Three proposed lower bounds for three attracting masses, 1, 1 and 9

In the 3D continuum (ħ = 1), three particles with masses 1, 1 and 9 have
H = p₁²/2 + p₂²/2 + p₃²/18 − 3/r₁₂ − 2/r₁₃ − 3/r₂₃.
E is the bottom of the spectrum at zero total momentum, with no exchange symmetry imposed.
Test these claims.
(a) With reduced masses 1/2, 0.9 and 0.9, no pair can lie below its own ground state, so E ≥ −9/4 − 1.8 − 4.05.
(b) Pair 23 has at least −4.05, and particle 1, with reduced mass 10/11, is bound best when the pair is one point, so E ≥ −4.05 − (10/11)·5²/2.
(c) The local energy of exp(−3r₁₂/2 − 1.8r₁₃ − 2.7r₂₃) is −8.1 − 2.7·cos θ₁ − 4.05·cos θ₂ − 0.54·cos θ₃, with θᵢ the angle at i. A triangle's cosines sum to at most 3/2, at 60°, so E ≥ −8.1 − (2.7 + 4.05 + 0.54)/2.

Final and intermediate bounds are rounded outwards (lower ones down, upper ones up) unless marked otherwise, with their coefficients rounded in the safe direction. Gaps come from the printed bounds.

1. A trial state. Any state's mean energy bounds E from above. Put r₁₂ = x + y, r₁₃ = x + z, r₂₃ = y + z, with volume r₁₂r₁₃r₂₃ dx dy dz. For the weight exp(−αx − βy − γz), let Π = αβγ. In units of 1/Π³, the overlap (the integral of 1) is 2(α + β + γ)(αβ + αγ + βγ) − 4Π, and the integral of 1/r₁₂ is 2α²β² + (α + β + γ)Π. By parts, ψ = e^(−F) has ⟨p²⟩ = ⟨∇²F⟩/2. Take ψ = exp(−r₁₂ − 2r₁₃ − 5r₂₃/2).
ψ² has (α, β, γ) = (6, 7, 9), Π = 378 and overlap 2·22·159 − 4·378 = 5484. 1/r₁₂ gives 2·42² + 8316 = 11844, 1/r₁₃ gives 2·54² + 8316 = 14148 and 1/r₂₃ gives 2·63² + 8316 = 16254.
Then p₁² gives 11844 + 2·14148 = 40140, p₂² gives 11844 + (5/2)·16254 = 52479 and p₃² gives 2·14148 + (5/2)·16254 = 68931. The kinetic energy is (1/2)·40140 + (1/2)·52479 + (1/18)·68931 = 50139 and the net attraction is 3·11844 + 2·14148 + 3·16254 = 112590.
Multiplying the exponents by λ gives ⟨H⟩ ≤ 9.1428λ² − 20.530λ. At λ ≈ 1.123, E ≤ −20.530²/(4·9.1428) ≤ −11.52.

2. A bound that holds. Each of these momenta is conjugate to its pair's separation, and is squared using p₁ + p₂ + p₃ = 0:
k₁₂ = 0.6p₁ − 0.4p₂, k₁₂² = 0.6p₁² + 0.4p₂² − 0.24p₃²
k₁₃ = 0.8p₁ − p₃/5, k₁₃² = 0.8p₁² − 0.16p₂² + p₃²/5
k₂₃ = 0.7p₂ − 0.3p₃, k₂₃² = −0.21p₁² + 0.7p₂² + 0.3p₃²
The kinetic energy is at least 0.585k₁₂² + 0.304k₁₃² + 0.449k₂₃², term by term:
p₁²: 0.6·0.585 + 0.8·0.304 − 0.21·0.449 ≤ 1/2
p₂²: 0.4·0.585 − 0.16·0.304 + 0.7·0.449 ≤ 1/2
p₃²: −0.24·0.585 + 0.2·0.304 + 0.3·0.449 ≤ 1/18
As ak² − g/r ≥ −g²/(4a), E ≥ −(9/0.585 + 4/0.304 + 9/0.449)/4 ≥ −12.15.

3. The claims.
(a) comes to −8.1, and is false: the trial state lies at least 3.42 below it. At zero total momentum the pairs' kinetic energies add up to the total only with the weights (mᵢ + mⱼ)/11, which are 2/11, 10/11 and 10/11.
(b) comes to −15.42 (rounded down), and is sound. In Jacobi coordinates the kinetic energy has no cross term, and at fixed r₂₃ the outer part can be shared as 3 : 2 between two atoms.
(c) comes to about −11.74, which the bounds here don't decide. The argument fails. With unequal weights the equilateral triangle isn't the worst: the cosine terms reach 4.05 + 2.7 − 0.54 = 6.21, not 3.645.

Result: −12.15 ≤ E ≤ −11.52. Relative to the trial state's total binding, 11.52, the gaps are 5.5% (shared kinetic energy) and 33.9% (claim (b)).